Density-matrix conditions for heptalene in the extended Hubbard model

The molecule is C₁₂H₁₀, with the SMILES C1=CC=C2C=CC=CC=C2C=C1. Its 12 carbons, numbered in that order, have one π orbital each, and the 13 bonds are 1–2–…–12, 1–12 and 4–10. The Hamiltonian is H = −t Σ hᵢⱼ + U Σ nᵢ↑nᵢ↓ + V Σ (nᵢ − 1)(nⱼ − 1), where hᵢⱼ = Σσ (c†ᵢσ cⱼσ + h.c.) hops along a bond. Here t = 1, U = 3 and V = 1 on the bonds, so energies are in units of t.

We bound E₀, the lowest energy of this finite lattice model with 12 π electrons and any spin, by minimizing ⟨H⟩ under conditions that every two-electron density matrix obeys. The dual solutions are verified in interval arithmetic.

Bounds are rounded outwards (lower ones down, upper ones up). Gaps, gains and their percentages come from the printed numbers.

The Hückel levels are −2.278, −1.732, −1.481, −1.317, −1, 0, 0.311, 0.705, 1, 1.732, 1.891 and 2.170, so 12 free electrons close a shell below a gap of 0.311. The best determinant found, which breaks spin symmetry with |n↑ − n↓| up to 0.46, gives E₀ ≤ −9.251 and a Lanczos vector of spin 0 over 853,776 determinants gives E₀ ≤ −10.107, a correlation energy of 0.856.

Averaged over spin rotations and the four permutations of the atoms that preserve H, the one- and two-electron density matrices have 1431 distinct entries, which fix ⟨H⟩ and are tied by ⟨Σnᵢ⟩ = 12 and ⟨c†c(Σnᵢ − 12)⟩ = 0. Condition D asks for ⟨A†A⟩ ≥ 0 for every combination A of products cc, which gives blocks of 78 singlet and 66 triplet pairs. Alone, it lets all 66 electron pairs take the ground state of two electrons with the one-body terms divided by 11, after the products of charges are expanded. That energy is at least −0.7732 for a singlet and −0.7625 for a triplet, so E₀ ≥ 13 + 66×(−0.7732) = −38.0312. This puts 8.55 electrons in one orbital.

Q does the same for c†c†, and G for c†c less a constant, with 144 charge and 144 spin operators. T1 and T2 ask for ⟨A†A + AA†⟩ ≥ 0 with A made of ccc or of c†cc, in which three-electron terms cancel. Here their terms lie on at most two atoms or on one of the 16 connected triples. Symmetry splits the blocks further.

conditions | largest block | seconds | E₀ ≥ | gap/correlation energy
DQ | 25 | 3.5 | −14.558 | 520%
DG | 38 | 13 | −10.647 | 63%
DQG | 38 | 13 | −10.570 | 54%
DQG + T1 | 42 | 15 | −10.526 | 49%
DQG + T2 terms within a bond | 38 | 14 | −10.570 | 54%
DQG + T2 terms on any two atoms | 106 | 19 | −10.544 | 51%
DQG + T1 + T2 | 130 | 27 | −10.468 | 42%

The optima found violate the missing conditions by these lowest eigenvalues, for A with a unit vector of coefficients over distinct products of spin orbitals.

optimum | Q (singlet, triplet) | G (charge, spin) | T1 (spin ½, 3/2) | T2 (spin ½, 3/2)
D | −4.3, −4.3 | −21, −43 | −3.6, −2.1 | −16, −15
DQ | imposed | −1.6, −0.31 | −0.31, −0.28 | −1.6, −0.33
DG | −0.11, −0.019 | imposed | −0.024, ≥ 0 | −0.028, −0.014
DQG | imposed | imposed | −0.010, ≥ 0 | −0.010, −0.013
DQG + T1 | imposed | imposed | imposed | −0.0066, −0.012

A most violated T2 operator at the DQG optimum has 0%, 69% and 31% of its weight on one, two and three atoms. Of the 0.102 that T1 and T2 gain together, T1 alone brings 43% and T2 within bonds 0%. Taking one block out of DQG lowers its unrounded bound by 3.740 for G's charge block, 0.278 for G's spin block, 0.046 for D's singlets, 0.042 for Q's singlets, 0.016 for Q's triplets and 0.007 for D's triplets. Some of the uncertified optimal moments compare with the symmetry-averaged trial state's as follows.

moment | DQ | DQG | all five | trial state
⟨n₁⟩ | 0.999 | 1.020 | 1.020 | 0.975
⟨n₂⟩ | 1.001 | 0.979 | 0.980 | 1.020
⟨n₃⟩ | 1.000 | 1.025 | 1.023 | 0.983
⟨n₄⟩ | 0.999 | 0.974 | 0.974 | 1.018
⟨n₁↑n₁↓⟩ | 0.110 | 0.158 | 0.168 | 0.150
⟨n₂↑n₂↓⟩ | 0.108 | 0.141 | 0.152 | 0.171
⟨n₃↑n₃↓⟩ | 0.102 | 0.160 | 0.169 | 0.156
⟨n₄↑n₄↓⟩ | 0.111 | 0.153 | 0.166 | 0.189
⟨h₁₂⟩ | 0.841 | 1.125 | 1.133 | 1.144
⟨h₂₃⟩ | 0.808 | 1.182 | 1.193 | 1.137
⟨h₃₄⟩ | 0.738 | 1.026 | 1.036 | 1.123
⟨h₄,₁₀⟩ | 0.504 | 0.823 | 0.831 | 0.554
⟨S₁·S₂⟩ | −0.232 | −0.259 | −0.244 | −0.255
⟨S₂·S₃⟩ | −0.220 | −0.278 | −0.267 | −0.250
⟨S₃·S₄⟩ | −0.189 | −0.216 | −0.204 | −0.236
⟨S₄·S₁₀⟩ | −0.102 | −0.130 | −0.125 | −0.021
natural occupation 5 | 1.562 | 1.871 | 1.884 | 1.869
natural occupation 6 | 1.087 | 1.331 | 1.321 | 1.001
natural occupation 7 | 0.876 | 0.605 | 0.608 | 0.983
natural occupation 8 | 0.490 | 0.190 | 0.186 | 0.130

As the electron number N varies, the first three rungs give these lower bounds.

N | best determinant | trial spin | E₀ ≤ | DQ | DG | DQG | last gap/correlation energy
10 | −11.400 | 0 | −12.298 | −15.120 | −12.619 | −12.595 | 33%
11 | −10.595 | 1/2 | −11.467 | −15.273 | −11.967 | −11.921 | 52%
12 | −9.251 | 0 | −10.107 | −14.558 | −10.647 | −10.570 | 54%
13 | −7.192 | 1/2 | −8.140 | −12.216 | −8.775 | −8.639 | 53%
14 | −4.761 | 0 | −5.662 | −8.988 | −6.333 | −6.093 | 48%